Stability against breakup of charges (+3, −1, +1, −1, −2) of masses (10, 1.5, 1, 1, 1)

Five point charges move in continuous three-dimensional space, with H = Σ pᵢ²/2mᵢ + Σᵢ<ⱼ qᵢqⱼ/rᵢⱼ and ħ = 1. Particles 1 to 5 have charges +3, −1, +1, −1, −2 and masses 10, 1.5, 1, 1, 1. E is the bottom of the spectrum, at zero total momentum. Labels such as 12 name groups of particles. Is there a bound state, and by how much?

All bounds are rounded outwards (lower ones down, upper ones up). Percentages come from the printed numbers and, except the first trial function's, are rounded down.

By the HVZ theorem the continuum starts at the lowest breakup into two fragments. A trial energy proves binding only against lower bounds on those. A fragment with no attraction counts as 0, and a pair with attraction −g/r and ν = 1/mᵢ + 1/mⱼ has −g²/(2ν). Triples are bounded below by a verified local energy (Barta) or by their pairs, and quadruples by a splitting into triples. Upper bounds come from Gaussians or from their own breakups. Rounded outwards:
12: g = 3, ν = 23/30, energy [−5.86957, −5.86956]
14: g = 3, ν = 1.1, energy [−4.09091, −4.09090]
15: g = 6, ν = 1.1, energy [−16.36364, −16.36363]
23: g = 1, ν = 5/3, energy −0.3
34: g = 1, ν = 2, energy −0.25
35: g = 2, ν = 2, energy −1
123: [−5.87864, −5.86956], not shown to be below its pair 12
124: [−8.14704, −8.12728], at least 38% below its pair 12
125: [−17.50848, −17.46875], at least 6.7% below its pair 15
134: [−4.09716, −4.09090], not shown to be below its pair 14
135: [−16.38848, −16.36363], not shown to be below its pair 15
145: [−16.99408, −16.95952], at least 3.6% below its pair 15
234: [−0.30165, −0.30022], at least 0.073% below its pair 23
235: [−1.00154, −1.00000], not shown to be below its pair 35
345: [−1.00136, −1.00000], not shown to be below its pair 35
1234: [−8.18561, −8.12728]
1235: [−17.57342, −17.46898]
1245: [−17.62085, −17.46875]
1345: [−17.04592, −16.95970]
2345: [−1.00174, −1.00000]

The breakups are:
fragments | their charges | energy
125 + 34 | 0, 0 | [−17.75848, −17.71875]
1235 + 4 | +1, −1 | [−17.57342, −17.46898]
1245 + 3 | −1, +1 | [−17.62085, −17.46875]
145 + 23 | 0, 0 | [−17.29408, −17.25952]
1345 + 2 | +1, −1 | [−17.04592, −16.95970]
234 + 15 | −1, +1 | [−16.66529, −16.66385]
135 + 24 | +2, −2 | [−16.38848, −16.36363]
124 + 35 | +1, −1 | [−9.14704, −9.12728]
1234 + 5 | +2, −2 | [−8.18561, −8.12728]
345 + 12 | −2, +2 | [−6.87093, −6.86956]
123 + 45 | +3, −3 | [−5.87864, −5.86956]
235 + 14 | −2, +2 | [−5.09245, −5.09090]
134 + 25 | +3, −3 | [−4.09716, −4.09090]
2345 + 1 | −3, +3 | [−1.00174, −1.00000]
245 + 13 | −4, +4 | 0
The lowest is 125 + 34.

A first trial function is exp(−Σ aᵢⱼrᵢⱼ²), with a₁₂ = 0.74, a₁₄ = 0.014, a₁₅ = 8.3, a₂₃ = 0.0027, a₃₄ = 0.067, a₃₅ = 0.0019 and the rest zero. Its kinetic energy is (3/2)Σaν ≈ (3/2)(0.74 × 23/30 + 0.014 × 1.1 + 8.3 × 1.1 + 0.0027 × 5/3 + 0.067 × 2 + 0.0019 × 2) ≈ 14.78. Each ⟨1/r⟩ is √(8/(πΩ)), where Ω is the pair's resistance in a network of conductances aᵢⱼ: Ω₁₂ = 1.347, Ω₁₃ = 61.84, Ω₁₄ = 54.66, Ω₁₅ = 0.1205, Ω₂₃ = 62.74, Ω₂₄ = 55.63, Ω₂₅ = 1.468, Ω₃₄ = 14.19, Ω₃₅ = 61.94, Ω₄₅ = 54.76. The potential energy is −3 × 1.375 + 3 × 0.2029 − 3 × 0.2158 − 6 × 4.597 − 0.2015 + 0.2140 + 2 × 1.317 − 0.4236 − 2 × 0.2028 + 2 × 0.2156 ≈ −29.50. The total, about −14.72, is 17% short of −17.75848.

Sums of such Gaussians, with every aᵢⱼ locally optimized as a random search adds terms, under a growing cap on their widths, give in ball arithmetic the upper bounds U. Margins are relative, and rounded down.
Gaussians | U | margin below −17.75848 | below −17.71875 (no proof) | seconds
1 | −14.737 | −17.1% | −16.9% | 0.06
4 | −17.365 | −2.22% | −2.00% | 0.3
12 | −17.651 | −0.606% | −0.383% | 0.9
35 | −17.71130 | −0.266% | −0.0421% | 2.1
100 | −17.71870 | −0.225% | −2.83×10⁻⁴% | 4.6
300 | −17.71903 | −0.223% | 0.00158% | 22

The best U is 2.8×10⁻⁴ below the fragments' own upper bound, but two upper bounds prove nothing. Binding stays unproved until 125 + 34 can be shown to lie above −17.71903. A separate splitting of H into triples gives E ≥ −18.146, so the binding energy is at most 0.428.

In the last trial state (⟨1/r⟩ is rounded so as to raise the energy, and ⟨r⟩ is uncertified):
pairs | qᵢqⱼ | ⟨1/r⟩ | ⟨r⟩ | ⟨r⟩ of the pair alone
12 | −3 | 2.2908 | 0.719 | 0.383
13 | +3 | 0.0078260 | 163 | –
14 | −3 | 0.0078260 | 163 | 0.550
15 | −6 | 5.2743 | 0.288 | 0.275
23 | −1 | 0.0078258 | 163 | 2.50
24 | +1 | 0.0078259 | 163 | –
25 | +2 | 1.7902 | 0.798 | –
34 | −1 | 0.50000 | 3.00 | 3.00
35 | −2 | 0.0078259 | 163 | 1.50
45 | +2 | 0.0078260 | 163 | –